Contact forces on a line: energy bounds for AAABC with masses 1 : 6 : 1

Particles on a continuous line, at zero total momentum, have H = Σpᵢ²/2mᵢ − Σgᵢⱼ δ(xᵢ − xⱼ), with ħ = 1, masses m_A = 1, m_B = 6 and m_C = 1, and couplings g_AA = 0, g_AB = 3, g_AC = 4 and g_BC = −1. Like particles are bosons. Bound the bottom E of the spectrum of AAABC, and test its stability.

Bounds given as decimals are rounded outwards (lower ones down, upper ones up), and decimal values of ε down. Percentages come from the printed numbers.

Pairs. If the kinetic energy is shared out as Σaᵢⱼpᵢⱼ², with pᵢⱼ conjugate to xᵢ − xⱼ, each attractive pair contributes at least −g²/4a. With μ the reduced mass, the naive a = 1/(8μ) drops the pairs' overall motion, and Hall and Post's a = (mᵢ + mⱼ)/(2μΣm) does not. Their optimized version also mixes spectators' momenta into each pᵢⱼ (particles are numbered alphabetically). Percentages are gaps to the best upper bound, relative to its size.
The attractive pairs AB and AC get a = (7/48, 1/4) and E ≥ 3 × (−108/7) + 3 × (−16) = −660/7 (223%), or a = (49/120, 1/5) and E ≥ 3 × (−270/49) + 3 × (−20) = −3750/49 (163%). With p₁₄ = (p₁ − p₄)/2 − (35/106)(p₂ + p₃) − (19/106)p₅ and p₁₅ = (p₁ − p₅)/2 − (1/9)(p₂ + p₃), the shares can be a = (0.39119, 0.61440), rounded down, and E ≥ −36.79 (26%).

Orderings. Cut space into the orderings of the particles, and split each contact's g into shares y and y′ for the two orderings that meet there. In one ordering, give the particles numbers u that step up by y from left to right. Completing the squares |∂ᵢΨ + 2mᵢuᵢΨ|², with Σmu shifted to 0, absorbs those shares and leaves the energy ε = −2[Σmu² − (Σmu)²/Σm], so E ≥ min ε. One choice is y = g/2. Another is Barta's, 2mᵢuᵢ = −∂ᵢ ln ψ for ψ = exp(−Σκᵢⱼ|xᵢ − xⱼ|) with κ = μg, and then ε is ψ's local energy. Mirror images are counted together.
Here κ = 0 (AA), 18/7 (AB), 2 (AC) and −6/7 (BC).
ordering | ε for y = g/2 | 2mu from ψ | its ε
AAABC | −9 | −32/7, −32/7, −32/7, 60/7, 36/7 | −2484/49
AAACB | −54/5 | −32/7, −32/7, −32/7, 48/7, 48/7 | −2880/49
AABAC | −186/5 | −32/7, −32/7, 24/7, 4/7, 36/7 | −1728/49
AABCA | −66/5 | −32/7, −32/7, 24/7, 8/7, 32/7 | −1616/49
AACAB | −494/5 | −32/7, −32/7, 20/7, −4/7, 48/7 | −1424/49
AACBA | −69/5 | −32/7, −32/7, 20/7, 12/7, 32/7 | −1748/49
ABAAC | −33 | −32/7, −12/7, 4/7, 4/7, 36/7 | −1188/49
ABACA | −389/5 | −32/7, −12/7, 4/7, 8/7, 32/7 | −1076/49
ACAAB | −326/5 | −32/7, −8/7, −4/7, −4/7, 48/7 | −752/49
BAAAC | −126/5 | −48/7, 4/7, 4/7, 4/7, 36/7 | −864/49
Halving is limited by AACAB, where u = (0, 0, 2, 4, 11/2) and E ≥ −2[403/2 − 39²/10] = −494/5 (239%). Barta's choice is limited by AAACB, and gives E ≥ −2880/49 (102%).

Best shares. Maximizing min ε, with y + y′ ≥ g at each contact, is a convex problem, whose solution is rounded here. The last column compares its multipliers with the orderings' probabilities in the best one-term trial state, each rounded so that they add up to 1.
ordering | y | ε | probability
AAABC | 0, 0, 2.4, 1.14 | −29.82 | 0.081 / 0.058
AAACB | 0, 0, 4.13, −2.14 | −29.99 | 0.062 / 0.039
AABAC | 0, 2.08, 0.6, 1.87 | −29.99 | 0.133 / 0.114
AABCA | 0, 2.32, 0.06, 2.13 | −29.99 | 0.141 / 0.134
AACAB | 0, 2.46, −0.13, 0.82 | −29.79 | 0.064 / 0.069
AACBA | 0, 3.21, −1.06, 2.18 | −30.02 | 0.131 / 0.120
ABAAC | 1.79, 0.92, 0, 2.43 | −29.93 | 0.125 / 0.136
ABACA | 2.03, 0.68, 0.79, 1.57 | −29.98 | 0.138 / 0.160
ACAAB | 1.15, 1.54, 0, 0.97 | −30.01 | 0.067 / 0.092
BAAAC | 1.21, 0, 0, 2.85 | −29.93 | 0.058 / 0.078
So E ≥ −30.02, and with six decimals in y, E ≥ −29.96 (2.8%, 0.1 s).

Upper bounds. The state exp(−Σ c × gap between neighbours) is continuous if each rate c depends only on the two groups that the gap separates, and an ordering then has weight Π1/c, as does its mirror image.
Barta's ψ has c = 32/7 (A|AABC), 48/7 (B|AAAC), 36/7 (C|AAAB), 64/7 (AA|ABC), 44/7 (AB|AAC), 40/7 (AC|AAB) and 96/7 (BC|AAA), and the weighted mean of its ε gives E ≤ −28.13. Rates (4.6, 8, 5.4, 8.8, 7.4, 6.6, 13) give −28.91, and a sum of six such terms gives −29.15 (6.7 s).

Result. The same method bounds the fragments, whose energies are the break-up thresholds. For the whole cluster, −29.96 ≤ E ≤ −29.15. The thresholds obey E(AABC) ≥ −18.28, E(AAAC) ≥ −13.50, E(AAC) + E(AB) ≥ −12.44 and E(AAB) + E(AC) ≥ −11.76, and the rest are no lower than the last, so AAABC is stable by at least 10.